Intermediate Hamiltonians for a Green–Sellin–Zachor potential

In the continuum in three dimensions, H = −½∇² + V(r) in atomic units, with V(r) = −(1 + 30/(1 + 1.5(e^(2r) − 1)))/r. Bound the lowest level E with ℓ = 2 and with ℓ = 3, by splitting off a solvable Coulomb Hamiltonian H₀ and projecting the rest on N functions. Errors, in brackets, are relative to the binding energy.

Bounds are rounded outwards (lower ones down, upper ones up), and the Sturmians' κ and Z in the safe direction. Errors come from the printed numbers.

Write H = H₀ + W with W > 0. By Cauchy–Schwarz, W ≥ Σ|i⟩(B⁻¹)ᵢⱼ⟨j| for any N functions, where Bᵢⱼ = ⟨i|1/W|j⟩. Bazley takes H₀'s lowest eigenstates, so the levels are bounded below by those of an N×N matrix, but capped at the first level of H₀ that is left out. Ritz's upper bound uses ⟨i|W|j⟩ in place of B⁻¹. Integrals and eigenvalues are enclosed in interval arithmetic, and errors are measured from the middle of a validated node count's interval. The tables give that matrix's lowest eigenvalue, the cap, and the resulting bounds.

For ℓ = 2, −3.2711 < E < −3.2710, and the next level is between −0.05627 and −0.05626. The base potential −31/r leaves W = 30(1 − 2/(3e^(2r) − 1))/r. H₀'s levels begin −961/18, −961/32 and −19.22, and its first two reduced radial functions are r³e^(−31r/3) and (1 − 31r/12)r³e^(−31r/4). In the first, ⟨1/W⟩ ≈ 0.0191170, whose inverse 52.3095 replaces ⟨W⟩ ≈ 53.6929. For N = 2, with normalized functions, B ≈ [[0.01911697, −0.002770579], [−0.002770579, 0.02801812]] and B⁻¹ ≈ [[53.0701, 5.24785], [5.24785, 36.2101]].
N | matrix's lowest | cap | lower | Ritz | lower, next level
1 | −1.079 | −961/32 | −30.1 (820%) | 0.31 (109%) | −30.1 (53400%)
2 | −3.2421 | −19.22 | −19.3 (490%) | −3.206 (2.0%) | −19.3 (34200%)
3 | −3.27519 | −961/72 | −13.4 (310%) | −3.245 (0.80%) | −13.4 (23700%)
4 | −3.27789 | −961/98 | −9.81 (200%) | −3.254 (0.52%) | −9.81 (17300%)
6 | −3.27811 | −961/162 | −5.94 (82%) | −3.257 (0.43%) | −5.94 (10500%)
The cap sets the lower bound on E at N = 1, 2, 3, 4 and 6.

Bound Coulomb states are not complete, but the Sturmians Sₙ, which are r³ e^(−κr) times Laguerre polynomials orthonormal in the weight 1/r, are. With a base −Z/r, they make H₀ + ½κ² diagonal, with entries κ(n + 3) − Z for n = 0, 1, …. Projecting W on Sₙ/r then proves E ≥ −½κ² if that diagonal plus B⁻¹ is positive, and no omitted entry is negative. Any Z ≥ 31 keeps W positive, and Z is taken about as large as the omitted entries allow. The Ritz column uses its own κ, at which −½κ² is its result. For N = 1, κ = 7.75 and Z = 31 give the entries −7.75 and 0, and B⁻¹ ≈ 17.2180 lifts the first to 9.5. For N = 2, κ = 6.2 and Z = 31 give the entries −12.4, −6.2 and 0. Then B ≈ [[0.05152862, 0.01056674], [0.01056674, 0.05204945]], and the sum [[7.84971, −4.11096], [−4.11096, 13.8471]] has determinant 92.
N | κ | Z | lower | Sturmian Ritz | time
1 | 7.75 | 31 | −30.1 (820%) | none found | 30 ms
2 | 6.2 | 31 | −19.3 (490%) | none found | 0.1 s
3 | 5.17 | 31 | −13.4 (310%) | none found | 0.2 s
4 | 4.43 | 31 | −9.82 (200%) | none found | 0.2 s
6 | 3.45 | 31 | −5.96 (82%) | none found | 0.5 s
From below, these Sturmians don't beat the best result with six bound states.

For ℓ = 3, −0.031253498 < E < −0.031253497, and the next level is between −0.02001 and −0.02000. With the base −31/r, H₀'s levels begin −961/32, −19.22 and −961/72, and its first two reduced radial functions are r⁴e^(−31r/4) and (1 − 31r/20)r⁴e^(−31r/5). In the first, ⟨1/W⟩ ≈ 0.0253543, whose inverse 39.4410 replaces ⟨W⟩ ≈ 41.0137. For N = 2, with normalized functions, B ≈ [[0.0253543, −0.00464862], [−0.00464862, 0.0376288]] and B⁻¹ ≈ [[40.3551, 4.98542], [4.98542, 27.1913]].
N | matrix's lowest | cap | lower | Ritz | lower, next level
1 | 9.410 | −19.22 | −19.3 (61700%) | 11.0 (35300%) | −19.3 (96400%)
2 | 4.025 | −961/72 | −13.4 (42800%) | 4.40 (14200%) | −13.4 (66900%)
3 | 2.232 | −961/98 | −9.81 (31300%) | 2.43 (7880%) | −9.81 (48900%)
4 | 1.285 | −961/128 | −7.51 (23900%) | 1.40 (4580%) | −7.51 (37400%)
6 | 0.4306 | −4.805 | −4.81 (15300%) | 0.467 (1590%) | −4.81 (23900%)
The cap sets the lower bound on E at N = 1, 2, 3, 4 and 6.

With Sturmians, the entries are κ(n + 4) − Z. For N = 1, κ = 6.2 and Z = 31 give the entries −6.2 and 0, and B⁻¹ ≈ 22.6204 lifts the first to 16. For N = 2, κ = 5.17 and Z = 31 give the entries −10.32, −5.15 and 0.02. Then B ≈ [[0.0413559, 0.00493302], [0.00493302, 0.0418853]], and the sum [[14.2049, −2.88841], [−2.88841, 19.0649]] has determinant 260.
N | κ | Z | lower | Sturmian Ritz | time
1 | 6.2 | 31 | −19.3 (61700%) | −0.03125320 (0.00095%) | 80 ms
2 | 5.17 | 31 | −13.4 (42800%) | −0.03125320 (0.00095%) | 0.2 s
3 | 4.43 | 31 | −9.82 (31300%) | −0.03125320 (0.00095%) | 0.4 s
4 | 3.88 | 31 | −7.53 (24000%) | −0.03125320 (0.00095%) | 0.5 s
6 | 3.1 | 31 | −4.81 (15300%) | −0.03125322 (0.00089%) | 0.9 s
From below, these Sturmians don't beat the best result with six bound states.